Counting the bound states of the well r/(1 + r)¹⁰

In the continuum in three dimensions, H = −∇² + V(r) (ħ = 1, mass ½), with V(r) = −40000r/(1 + r)¹⁰. For E = 0, −300 and −700, limit the number N(ℓ) of levels below E with angular momentum ℓ, and the total Σ(2ℓ + 1)N(ℓ).

Limits and their constants are rounded outwards to the digits shown (lower ones down, upper ones up), before being turned into whole counts. The tables' limits and the percentages come from the printed numbers.

In t = ln r, N(ℓ) counts the levels of −d²/dt² − q below −λ², where λ = ℓ + ½ and q = r²(E − V). At E = 0, q = 40000r³/(1 + r)¹⁰, which peaks at r ≈ 0.43. As q ≤ 88.95 ≤ 9.5², only ℓ ≤ 8 can count (Hardy). Each nodal interval needs its own share of ∫q₊^p dt, where q₊ = max(q, 0) (Bargmann for p = 1, otherwise Glaser–Martin–Grosse–Thirring):
∫q₊ dt = 10000/63 ≈ 158.73, times 1/2, gives N ≤ 79.37/λ
∫q₊² dt = 200000000/20349 ≈ 9828.5, times 3/16, gives N ≤ 1843/λ³
∫q₊⁴ dt ≈ 5.4550×10⁷, times 945/8192, gives N ≤ 6293000/λ⁷
Solvable wells in t, with y ∝ r^b, give both limits. Pöschl and Teller's c + Ay/(1 + y)² has ⌈(√(A + b²/4) − 2√(λ² − c))/b − ½⌉ levels. A negative count means none. Interval arithmetic proves:
(a) Aimed at ℓ = 6, y = (r/0.41)^(3/2) allows q ≥ −55.31 + 560y/(1 + y)², so N ≥ ⌈15.284 − 4√(λ² + 55.31)/3⌉.
(b) Aimed at ℓ = 0, y = (r/0.38)² allows q ≥ −5.91 + 336y/(1 + y)², so N ≥ ⌈8.678 − √(λ² + 5.91)⌉.
(c) Aimed at ℓ = 6, y = (r/0.42)^(5/2) allows q ≤ 16.29 + 304y/(1 + y)², so N ≤ ⌈6.493 − 4√(λ² − 16.29)/5⌉ for λ² > 16.29.
(d) Aimed at ℓ = 0, y = (r/0.39)^(5/2) allows q ≤ 0.09 + 520y/(1 + y)², so N ≤ ⌈8.636 − 4√(λ² − 0.09)/5⌉.
The table has the three integral limits that depend on λ, which are to be rounded down, and the lettered ones, which are to be rounded up. Then come the range that all the limits prove, and the true N from a validated node count.
ℓ | p=1 | p=2 | p=4 | (a) | (b) | (c) | (d) | proved | N
0 | 158.8 | 14800 | 806000000 | 5.34 | 6.19 | none | 8.32 | 7–9 | 8
1 | 52.92 | 547 | 369000 | 5.16 | 5.82 | none | 7.47 | 6–8 | 7
2 | 31.8 | 118 | 10400 | 4.82 | 5.19 | none | 6.66 | 6–7 | 6
3 | 22.7 | 42.99 | 979 | 4.32 | 4.41 | none | 5.85 | 5–6 | 5
4 | 17.7 | 20.3 | 169 | 3.69 | 3.56 | 4.91 | 5.05 | 4–5 | 5
5 | 14.5 | 11.1 | 41.4 | 2.95 | 2.66 | 3.51 | 4.25 | 3–4 | 4
6 | 12.3 | 6.72 | 12.9 | 2.11 | 1.73 | 2.42 | 3.45 | 3 | 3
7 | 10.6 | 4.37 | 4.72 | 1.20 | 0.79 | 1.44 | 2.65 | 2 | 2
8 | 9.34 | 3.01 | 1.97 | 0.22 | −0.17 | 0.51 | 1.85 | 1 | 1
The total, 269, is bracketed by 7 + 18 + 30 + 35 + 36 + 33 + 39 + 30 + 17 = 245 and 9 + 24 + 35 + 42 + 45 + 44 + 39 + 30 + 17 = 285. For ℓ ≤ 8, Bargmann alone allows 1389, and all the integrals 1052. Numerically, as λ rises from ½, N drops at λ ≈ 0.6197, 2.0575, 3.3473, 4.5530, 5.7016, 6.8079, 7.8812 and 8.9275. These have Σλ ≈ 39.8957 and Σλ³ ≈ 1842.77, which are 50% and 99.99% of their Lieb–Thirring limits, 79.37 and 1843.

At E = −300, q = 40000r³/(1 + r)¹⁰ − 300r², which peaks at r ≈ 0.30 and vanishes at 0.00813 and 0.531. As q ≤ 51.35 ≤ 7.5², only ℓ ≤ 6 can count. The integrals are about 61.727, 2261.5 and 4250800, so N ≤ 30.87/λ, 424.1/λ³ and 490400/λ⁷.
Morse's c + A(2y − y²) has ⌈(√A − √(λ² − c))/|b| − ½⌉ levels.
(a) Aimed at ℓ = 4, y = r/0.3 allows q ≥ −44.14 + 94(2y − y²), so N ≥ ⌈9.195 − √(λ² + 44.14)⌉.
(b) Aimed at ℓ = 0, y = (r/0.32)^(3/2) allows q ≥ −5.1 + 54(2y − y²), so N ≥ ⌈4.398 − 2√(λ² + 5.1)/3⌉.
(c) Aimed at ℓ = 4, y = (r/0.28)³ allows q ≤ 4.7 + 196y/(1 + y)², so N ≤ ⌈4.194 − 2√(λ² − 4.7)/3⌉ for λ² > 4.7.
(d) Aimed at ℓ = 0, y = (r/0.24)³ allows q ≤ 280y/(1 + y)², so N ≤ ⌈5.101 − 2λ/3⌉.
ℓ | p=1 | p=2 | p=4 | (a) | (b) | (c) | (d) | proved | N
0 | 61.8 | 3400 | 62800000 | 2.53 | 2.85 | none | 4.77 | 3–5 | 4
1 | 20.6 | 126 | 28800 | 2.38 | 2.59 | none | 4.11 | 3–5 | 3
2 | 12.4 | 27.2 | 804 | 2.09 | 2.15 | 3.37 | 3.44 | 3–4 | 3
3 | 8.82 | 9.90 | 76.3 | 1.68 | 1.62 | 2.37 | 2.77 | 2–3 | 2
4 | 6.86 | 4.66 | 13.2 | 1.17 | 1.04 | 1.57 | 2.11 | 2 | 2
5 | 5.62 | 2.55 | 3.23 | 0.57 | 0.43 | 0.83 | 1.44 | 1 | 1
6 | 4.75 | 1.55 | 1.01 | −0.10 | −0.19 | 0.11 | 0.77 | 0–1 | 0
The total, 71, is bracketed by 3 + 9 + 15 + 14 + 18 + 11 = 70 and 5 + 15 + 20 + 21 + 18 + 11 + 13 = 103.

At E = −700, q = 40000r³/(1 + r)¹⁰ − 700r², which peaks at r ≈ 0.22 and vanishes at 0.0217 and 0.349. As q ≤ 24.45 ≤ 5.5², only ℓ ≤ 4 can count. The integrals are about 24.676, 429.22 and 182020, so N ≤ 12.34/λ, 80.48/λ³ and 21000/λ⁷.
(a) Aimed at ℓ = 3, y = (r/0.22)^(5/4) allows q ≥ −19.16 + 43(2y − y²), so N ≥ ⌈4.745 − 4√(λ² + 19.16)/5⌉.
(b) Aimed at ℓ = 0, y = (r/0.23)² allows q ≥ −1 + 25(2y − y²), so N ≥ ⌈2.000 − √(λ² + 1)/2⌉.
(c) Aimed at ℓ = 3, y = (r/0.21)⁴ allows q ≤ 4.88 + 84y/(1 + y)², so N ≤ ⌈1.846 − √(λ² − 4.88)/2⌉ for λ² > 4.88.
(d) Aimed at ℓ = 0, y = (r/0.21)³ allows q ≤ 104y/(1 + y)², so N ≤ ⌈2.936 − 2λ/3⌉.
ℓ | p=1 | p=2 | p=4 | (a) | (b) | (c) | (d) | proved | N
0 | 24.7 | 644 | 2690000 | 1.22 | 1.44 | none | 2.61 | 2–3 | 2
1 | 8.23 | 23.9 | 1230 | 1.04 | 1.09 | none | 1.94 | 2 | 2
2 | 4.94 | 5.16 | 34.5 | 0.71 | 0.65 | 1.27 | 1.27 | 1–2 | 1
3 | 3.53 | 1.88 | 3.27 | 0.26 | 0.17 | 0.49 | 0.61 | 1 | 1
4 | 2.75 | 0.89 | 0.57 | −0.28 | −0.31 | −0.11 | −0.06 | 0 | 0
The total, 20, is bracketed by 2 + 6 + 5 + 7 = 20 and 3 + 6 + 10 + 7 = 26.